OHe⁹⁺ at a bond length of 0.15: a short moment bootstrap, with its complete proof

An electron moves around two fixed nuclei on the z axis: A, of charge 8, at z = −0.075, and B, of charge 2, at z = 0.075. Its distances are a from A and b from B. E is the ground-state energy. In atomic units, without the constant Coulomb energy between A and B,
  H = −∇²/2 + V, with V = −8/a − 2/b.
A large variational calculation gives a computed E, which guides the searches but is not used in the proofs. The task is to bound E from both sides without a basis set, by a proof that can be checked by hand.

Use the prolate spheroidal coordinates λ = 20(a + b)/3 and μ = 20(a − b)/3, and let p = λ² − μ², so that λ ≥ 1, −1 ≤ μ ≤ 1 and V = 80μ/p − 400λ/(3p). The lowest state is unique and has no nodes, so it is a function of λ and μ. With Δ = ∇²,
  |∇λ|² = 1600(λ² − 1)/(9p), |∇μ|² = 1600(1 − μ²)/(9p), ∇λ·∇μ = 0, Δλ = 3200λ/(9p), Δμ = −3200μ/(9p).

Let ψ be the lowest state, ⟨X⟩ the mean of X with weight |ψ|², and g = ∇ ln ψ. For any function f, ⟨f(H − E)⟩ = 0, which after integrating by parts reads
  ⟨f|g|²/2 + f(V − E) − Δf/4⟩ = 0.
For any vector field Y, integrating by parts gives
  ⟨Y·g + div Y/2⟩ = 0,
where div(h∇v) = ∇h·∇v + hΔv. Here Y and ∇f must stay bounded near the charges, have no jumps, and grow at most like a power, so that no boundary term is left. The bootstrap keeps a few of these identities, forgets that they come from a wave function, and allows any probability distribution of the configuration and of g that satisfies them. The bound is the lowest energy of any allowed distribution. An identity that this distribution already satisfies can't improve it alone. One that it violates may not either, if other distributions tie with it. To prove a bound, add the identities with multipliers, so that f and Y become sums. Completing the square in g gives
  ⟨f(V − E) − Δf/4 + div Y/2 − |Y|²/(2f)⟩ ≤ 0, provided that f ≥ 0.
So if the function in these brackets is nowhere negative with E₀ in place of E, then (E − E₀)⟨f⟩ ≥ 0, and E ≥ E₀. “Proved” means that this was verified rigorously for all configurations by Bernstein subdivision. Proved bounds are rounded outwards, the window comes from the printed bounds, and its percentage is rounded up. Limits are for ε → 0⁺, and a vanishing probability can still add to a mean that is large there. The distributions are rounded, so they meet even the kept identities only to within about 3% of their terms.

Each round scans a list of 18 simple identities for single additions, taking each f with its matching Y. It also looks for groups, by adding all the identities up to some degree and, if they gain, dropping the least useful in turn. It sets aside additions that gain too little, are numerically doubtful, or would bring more than 6 new identities or 9 in all. Of the rest it keeps the one with the largest estimate of ln(old gap/new gap)/(n + 1), even if another has a better bound. Here n is the number of identities added, and the gap is to the computed E. Any other additions shown are picked afterwards, and only if their bounds are worse and don't nearly tie. The tests on the distributions also come afterwards, and play no part in the choice.

Start with (1) and (2):
  (1) f = 1: ⟨|g|²⟩/2 + 80⟨μ/p⟩ − 400⟨λ/p⟩/3 − E = 0.
  (2) Y = ∇λ: ⟨∇λ·g⟩ + 1600⟨λ/p⟩/9 = 0.
With f = 1 and Y = 1.2∇λ, E ≥ −128 is proved.
The allowed distribution with the lowest energy is about this one (computed), which no wave function has:
  probability 1 at λ = 1/ε + 1, μ = 0 (far away, in the midplane), with g = −1.2∇λ
  probability 2.4ε at λ = 1, μ = ε − 1 (at A), with g = −1.2∇λ

Round 1. Some of the candidate identities, tested on this distribution with E = −128:
  (3) Y = μ∇λ: ⟨μ∇λ·g⟩ + 1600⟨λμ/p⟩/9 = 0.
    Here the left side is 0 − 213 ≈ −213.
  (4) Y = ∇μ: ⟨∇μ·g⟩ − 1600⟨μ/p⟩/9 = 0.
    Here the left side is 0 + 213 ≈ 213.
  (5) f = λ: ⟨λ|g|²⟩/2 − 800⟨λ/p⟩/9 − 400⟨λ²/p⟩/3 + 80⟨λμ/p⟩ − E⟨λ⟩ = 0.
    Here the left side tends to +∞.
  (6) Y = λ∇λ: ⟨λ∇λ·g⟩ + 800⟨λ²/p⟩/3 − 800⟨1/p⟩/9 = 0.
    Here the left side tends to −∞.
  (7) Y = μ∇μ: ⟨μ∇μ·g⟩ + 800⟨1/p⟩/9 − 800⟨μ²/p⟩/3 = 0.
    Here the left side is 0 + 107 − 320 ≈ −213.
Adding identities to those kept so far would give (computed):
  (3): no gain (meaning under about 1% of what is left to gain)
  (4): E ≥ −50
  (5) and (6): E ≥ −101
  (4) and (7): E ≥ −44
  (7): E ≥ −59
Keep (4) and (7). The optimum is near f = 1 and Y = 0.682∇λ + (0.459 − 0.0929μ)∇μ.
The search goes on, and adds identities in three more rounds. A short proof is then sought for each round in turn, from the last back, and this is the latest round that gives one. The best bound proved along the way, by Bernstein subdivision, is E ≥ −43.487, with f = 1 − 0.015λ + 0.0027λ² and Y = (0.6441 + 0.0074λ)∇λ + (0.4615 − 0.088μ − 0.019μ²)∇μ.

No short proof is found for E₀ = −44.5, so settle for E₀ = −45. Try larger and larger scales for the multipliers, rounding them to whole numbers one at a time and optimizing the rest again. The shortest proof found has f = 22 and Y = 15∇λ + (10 − 2μ)∇μ. Then
  Δf = 0
  div Y = −3200(1 − 15λ + 10μ − 3μ²)/(9p)
  |Y|² = 40000(λ² − 1)/p + 1600(1 − μ²)(10 − 2μ)²/(9p)
  U = f(V − E₀) − Δf/4 + div Y/2 = 10(891p − 16(10 + 15λ + μ − 30μ²))/(9p)
No term of f is negative, so it remains to show that 2fU ≥ |Y|². Multiply by D = 9(λ² − μ²), which is positive:
  2DU = −3200 − 4800λ − 320μ + 17820λ² − 8220μ²
  D|Y|² = −200000 − 64000μ + 360000λ² − 153600μ² + 64000μ³ − 6400μ⁴
  N = D(2fU − |Y|²) = 129600 − 105600λ + 56960μ + 32040λ² − 27240μ² − 64000μ³ + 6400μ⁴
Put λ = 1 + w and μ = 1 − 2v, with 0 ≤ v ≤ 1 and w ≥ 0. Then
  N = 28160 + 327840v − 41520w − 723360v² + 32040w² + 307200v³ + 102400v⁴
Rounding each coefficient down gives N ≥ 100Q, where
  Q = 281 + 3270v − 416w − 7240v² + 320w² + 3070v³ + 1020v⁴
    Its terms come closest to cancelling near v = 0.86, w = 0.66, so try simple squares, including some that are small there, and choose among them by linear programming:
    = (2 + 134v + 29v²)(5 − 6v)² + 208(1 − w)² + 2(1 − v³)(7 + 12v) + 9 + 16v + 3v² + 112w²
In the final forms, every term is a product of squares and of factors that are nonnegative in the allowed ranges, so N ≥ 0 everywhere, and E ≥ −45.

For an upper bound, try ψ = P exp(−S), with S = αλ and P a polynomial. With the parameters optimized (computed), a constant polynomial gives −39.48.
For one more term in it, 10 candidates are tried. The best, and a few of those that do clearly worse, would give:
  μ⁴: −39.53
  λ: −39.48
  μ: −43.02
Keep μ.
The other nine are tried for the next term, and are listed in the same way:
  μ²: −43.32
  λ³: −43.02
  λμ²: −43.25
  μ³: −43.02
Keep μ².

Take S = 15λ/22 and P = 6 − 3μ + μ². By the variational principle E ≤ ⟨WP² + |∇P|²/2⟩/⟨P²⟩, where ⟨X⟩ is now the mean of X with weight exp(−2S). Here
  W = V + ΔS/2 − |∇S|²/2 = 40(375 − 110λ + 726μ − 375λ²)/(363p)
  P² = 36 − 36μ + 21μ² − 6μ³ + μ⁴
  |∇P|²/2 = 800(9 − 12μ − 5μ² + 12μ³ − 4μ⁴)/(9p)
The volume element is proportional to λ² − μ², with μ from −1 to 1 and λ from 1 to ∞. Every integrand is then a polynomial times exp(−kλ), and the integrals Aₙ of λⁿ exp(−kλ) obey Aₙ = A₀ + nAₙ₋₁/k.
With the exact means, ⟨P²⟩ ≈ 42.5945 and ⟨WP² + |∇P|²/2⟩ ≈ −1845.21, which proves E ≤ −43.32.

Together, −45 ≤ E ≤ −43.32, a window of 1.68. The continuum starts at 0, so the state is bound, and the window is at most 3.9% of its binding energy.